Entropy of the five-colouring problem on a two-dimensional net with coordination 4 and 6

The infinite net has sites A and B in each cell (x,y). The bonds are A–A(1,0), A–B, A–B(1,−1), B–B(1,0), B–B(0,1) and their translates, where a bare letter means cell 0. Each site has one of the colours a, b, c, d, e, and δᵢⱼ is 1 for equal colours and 0 otherwise. The Boltzmann weight has a factor (1 − δᵢⱼ) for each bond. Z sums these weights on a box of N sites with free boundaries. Bound p = lim (ln Z)/N, the entropy per site.

Bounds are rounded outwards (lower ones down, upper ones up). Gaps and percentages come from the printed numbers.

Label sublattices by x + y mod 2, and give the states a, b, c, d, e independent probabilities (0, 1/2, 0, 1/2, 0) on A₀ and B₁; (1/3, 0, 1/3, 0, 1/3) on A₁ and B₀, which breaks no exclusion. No state has an entropy above p, so p ≥ 0.8958.

Order the sites by y, then x, then letter, and write the weight as a product of one factor W per site, which depends on that site and on a few earlier ones, its shield. Summing over the last site turns its W into a number R(shield), and so on backwards, so each site multiplies Z by between min R and max R. Moving a positive factor from some sites in one W to their translates in another leaves p unchanged, and can make R more even. Each site is numbered 0, and its shield 1, 2, … is the first k of its list, but always includes those before the semicolon, with which it interacts.
A: A(−1,0), B(1,−1); B(−1,0), B(2,−1), B(0,−1), B(3,−1), B(4,−1), B(−2,0), B(5,−1)
B: A, B(−1,0), B(0,−1); B(1,−1), B(2,−1), B(−2,0), B(3,−1), B(−3,0), B(4,−1)
Shield states are listed up to permuting the colours. States that break an exclusion within the shield cannot occur, and are left out.

With nothing moved, only the sites that interact with site 0 matter.
A: W = (1 − δ₀₁)(1 − δ₀₂), so R(aa) = 4, R(ab) = 3.
B: W = (1 − δ₀₁)(1 − δ₀₂)(1 − δ₀₃), so R(aaa) = 4, R(aab) = R(aba) = R(abb) = 3, R(abc) = 2.
Hence 3 × 2 ≤ e^(2p) ≤ 4 × 4, and 0.895 ≤ p ≤ 1.387.

At k = 3, move factors from 1,2 of B to 0,3 of A.
A: With the exclusion already obeyed on 1–3, W = (1 − δ₀₁)(1 − δ₀₂) · (4/3)^δ₀₃, so R(aab) = 4/3 + 3 = 13/3, R(abb) = 3, R(abc) = 4/3 + 2 = 10/3.
B: W = (1 − δ₀₁)(1 − δ₀₂)(1 − δ₀₃) · (3/4)^δ₁₂, so R(aaa) = R(aba) = R(abb) = 4×3/4 = 3, R(aab) = 3×3/4 = 9/4, R(abc) = 2.
Hence 3 × 2 ≤ e^(2p) ≤ 13/3 × 3, and 0.895 ≤ p ≤ 1.283.

At k = 4, move factors from 1,2 of A to 0,4 of A and 2,3 of B to 0,4 of B.
A: With the exclusion already obeyed on 1–3 and 2–4, W = (1 − δ₀₁)(1 − δ₀₂) · (4/3)^(δ₀₄ − δ₁₂), so R(aabb) = R(aabc) = 1 + 3×3/4 = 13/4, R(abba) = R(abca) = 3, R(abbc) = R(abcc) = R(abcd) = 4/3 + 2 = 10/3.
B: With the exclusion already obeyed on 1–4 and 3–4, W = (1 − δ₀₁)(1 − δ₀₂)(1 − δ₀₃) · (4/3)^(δ₀₄ − δ₂₃), so R(aaab) = 1 + 3×3/4 = 13/4, R(aabc) = R(abac) = 4/3 + 2 = 10/3, R(abab) = 3, R(abbc) = 1 + 2×3/4 = 5/2, R(abcb) = 2, R(abcd) = 4/3 + 1 = 7/3.
Hence 3 × 2 ≤ e^(2p) ≤ 10/3 × 10/3, and 0.895 ≤ p ≤ 1.204.

At k = 5, move factors from 1,2 of A to 0,4 of A; 2,3 of A to 5,0 of B; 1,2 of B to 0,3 of A; 1,3 of B to 0,5 of A; 2,3 of B to 0,4 of B and 2,4 of B to 0,5 of B.
A: With the exclusion already obeyed on 1–3, 2–4, 1–5 and 2–5, W = (1 − δ₀₁)(1 − δ₀₂) · (5/4)^(δ₀₃ + δ₀₄ − δ₁₂) · (14/13)^δ₂₃ · (9/7)^δ₀₅, so R(aabbb) = 561/140, R(aabbc) = 543/140, R(aabcb) = R(aabcc) = 136/35, R(aabcd) = 134/35, R(abbac) = 46/13, R(abbcc) = 101/26, R(abbcd) = 99/26, R(abcac) = 101/28, R(abcad) = 5/4 + 9/7 + 1 = 99/28, R(abccc) = 225/112 + 2 = 449/112, R(abccd) = 431/112, R(abcdc) = R(abcdd) = 27/7, R(abcde) = 53/14.
B: With the exclusion already obeyed on 1–4, 3–4 and 4–5, W = (1 − δ₀₁)(1 − δ₀₂)(1 − δ₀₃) · (13/14)^δ₀₅ · (4/5)^(−δ₀₄ + δ₁₂ + δ₂₃) · (7/9)^δ₁₃ · (8/9)^(δ₀₅ − δ₂₄), so R(aaaba) = 2.116, R(aaabc) = 0.622 + 0.411 + 2×0.498 = 2.029, R(aabca) = R(aabcb) = R(abbca) = R(abbcb) = 2.600, R(aabcd) = R(abbcd) = 2.460, R(ababa) = 3×0.875 = 2.625, R(ababc) = 2.472, R(abaca) = R(abacb) = 2.528, R(abacd) = 2.392, R(abcbd) = 2.054, R(abcde) = 2.075, and otherwise R = 2.250.
Hence, rounding outwards, 99/28 × 2.028 ≤ e^(2p) ≤ 449/112 × 2.625, and 0.984 ≤ p ≤ 1.177.

Next, arbitrary moved factors are optimized for each side separately, the lower one by a local search. The upper bound is then the Markov entropy decomposition, which replaces the entropy per site by that of a site given its shield. Gaps are relative to Δ ≈ 1.10, the midpoint of the best bounds.
k | shield states | p ≥ | p ≤ | gap/Δ | time
2 | 7 | 0.895 | 1.387 | 45% | 0.08 s
3 | 8 | 0.895 | 1.283 | 35% | 0.08 s
4 | 14 | 0.895 | 1.195 | 27% | 0.1 s
5 | 35 | 1.045 | 1.127 | 7.5% | 0.1 s
6 | 117 | 1.079 | 1.127 | 4.4% | 0.2 s
7 | 425 | 1.080 | 1.109 | 2.6% | 0.3 s
8 | 1,617 | 1.087 | 1.107 | 1.8% | 2 s
9 | 6,305 | 1.0959 | 1.1053 | 0.85% | 19 s

Adding B(0,−1) for A and B(2,−1) for B at k = 5 divides the gap by 3.7, while adding B(−1,0) for A at k = 3 removes 21% of it. The table's lower bounds first beat the product state's at k = 5. The Bethe approximation, 1.0532, lies 3.9% of Δ below the best lower bound. At k = 7, the upper bound is 1.387 with nothing moved, no better with one-site factors, 1.144 with pairs, 1.116 with triples and 1.109 with four-site factors, as with all factors.